Is there a gap in a qubit chain with the moves 010 ↔ 100 and 011 ↔ 110?

Each site of an infinite chain has the states |0⟩, |1⟩, and H = Σhᵢ, where hᵢ acts on 3 consecutive sites as P₁ + P₂, with orthogonal projectors on
P₁: |010⟩ − 2|100⟩
P₂: |011⟩ − 2|110⟩
Bound Δ, the infimum of the positive spectrum over all finite defects and domain walls between zero-energy states.

All bounds are rounded outwards (lower ones down, upper ones up).

The moves conserve the count N(1). Up to period 3, the repeating patterns on which no term acts are 0 and 1.

Upper bounds. H maps a finite defect in such patterns only to other shapes and positions of it, and any positive level among these is at least Δ (z is the Bloch phase per step, tried at ±1). A search of hundreds of defects for low levels gave these examples:
- …000 1 000… only hops, in steps of 1. On it 5H = 5 − 2z − 2z⁻¹. At z = 1 this is 1/5.
- …000 111… reaches more than 1000 shapes. Keeping 3, 10, 40, 200, 1000 of them, always adding the narrowest neighbour (widths up to 4, 6, 8, 10, 12), and minimizing ⟨H²⟩/⟨H⟩, which ignores zero modes, gives Δ ≤ 0.421, 0.192, 0.102, 0.0717, 0.0610.

On 4 sites, h₁+h₂ splits the strings on which it acts into connected classes:
0010 0100 1000: [[1,−2,0], [−2,5,−2], [0,−2,4]]/5, eigenvalues 0, 3/5, 7/5
0011 0110 1010 1100: [[1,−2,0,0], [−2,5,0,−2], [0,0,1,−2], [0,−2,−2,8]]/5, characteristic polynomial x(x − 1)(5x² − 10x + 1), eigenvalues 0, (5 − 2√5)/5, 1, (5 + 2√5)/5
0101 1001 (and 2 more with this spectrum): [[1,−2], [−2,4]]/5, eigenvalues 0, 1

On 5 sites, h₁+h₂+h₃ has these classes:
00010 00100 01000 10000: [[1,−2,0,0], [−2,5,−2,0], [0,−2,5,−2], [0,0,−2,4]]/5, characteristic polynomial x(x − 1)(25x² − 50x + 17), eigenvalues 0, (5 − 2√2)/5, 1, (5 + 2√2)/5
00011 00110 01010 01100 10010 10100 11000: [[1,−2,0,0,0,0,0], [−2,5,0,−2,0,0,0], [0,0,2,−2,−2,0,0], [0,−2,−2,9,0,0,−2], [0,0,−2,0,5,−2,0], [0,0,0,0,−2,5,−2], [0,0,0,−2,0,−2,8]]/5, eigenvalues 0.000771, 0.0832, 0.657, 0.960, …
00101 01001 10001 (and 1 more with this spectrum): [[1,−2,0], [−2,5,−2], [0,−2,4]]/5, eigenvalues 0, 3/5, 7/5
00111 01101 10101 11001: [[1,−2,0,0], [−2,5,0,−2], [0,0,1,−2], [0,−2,−2,8]]/5, characteristic polynomial x(x − 1)(5x² − 10x + 1), eigenvalues 0, (5 − 2√5)/5, 1, (5 + 2√5)/5
01011 01110 10011 10110 11010 11100: [[2,−2,−2,0,0,0], [−2,5,0,0,−2,0], [−2,0,5,−2,0,0], [0,0,−2,5,0,−2], [0,−2,0,0,5,−2], [0,0,0,−2,−2,8]]/5, eigenvalues 0, 3/5 (×2), 7/5 (×2), 2
10111 11101: [[1,−2], [−2,4]]/5, eigenvalues 0, 1

Lower bounds. Let εₘ be the least nonzero level of m consecutive terms with open ends. Terms more than 2 apart commute, so their products are ≥ 0, and ‖h‖ ≤ 1. Squaring the block and adding its translates, as Knabe did, then gives Δ ≥ (mεₘ − 2²)/(m − 2), which no length below makes positive. A semidefinite program also looks for a γ for which H² − γH splits into positive m-term pieces and positive distant products, so Δ ≥ γ.
m | largest matrix | εₘ ≥ | in the class of | unknowns in the program | γ | seconds
3 | 7 | 0.000771 | 00011 | 12 | fails (≈ −0.43) | 0.02
4 | 13 | 0.000434 | 001011 | 62 | fails (≈ −0.25) | 0.03
5 | 24 | 0.000434 | 0010111 | 258 | fails (≈ −0.038) | 0.09
6 | 46 | 0.000469 | 00101111 | 982 | fails (≈ −0.015) | 0.4
7 | 86 | 0.000469 | 001011111 | 3672 | fails (≈ −0.0050) | 9.8
8 | 166 | 0.000472 | 0010111111 | – | not run | 0.08
9 | 314 | 0.000472 | 00101111111 | – | not run | 0.3

So Δ ≤ 0.0610, and none of these lower bounds is positive.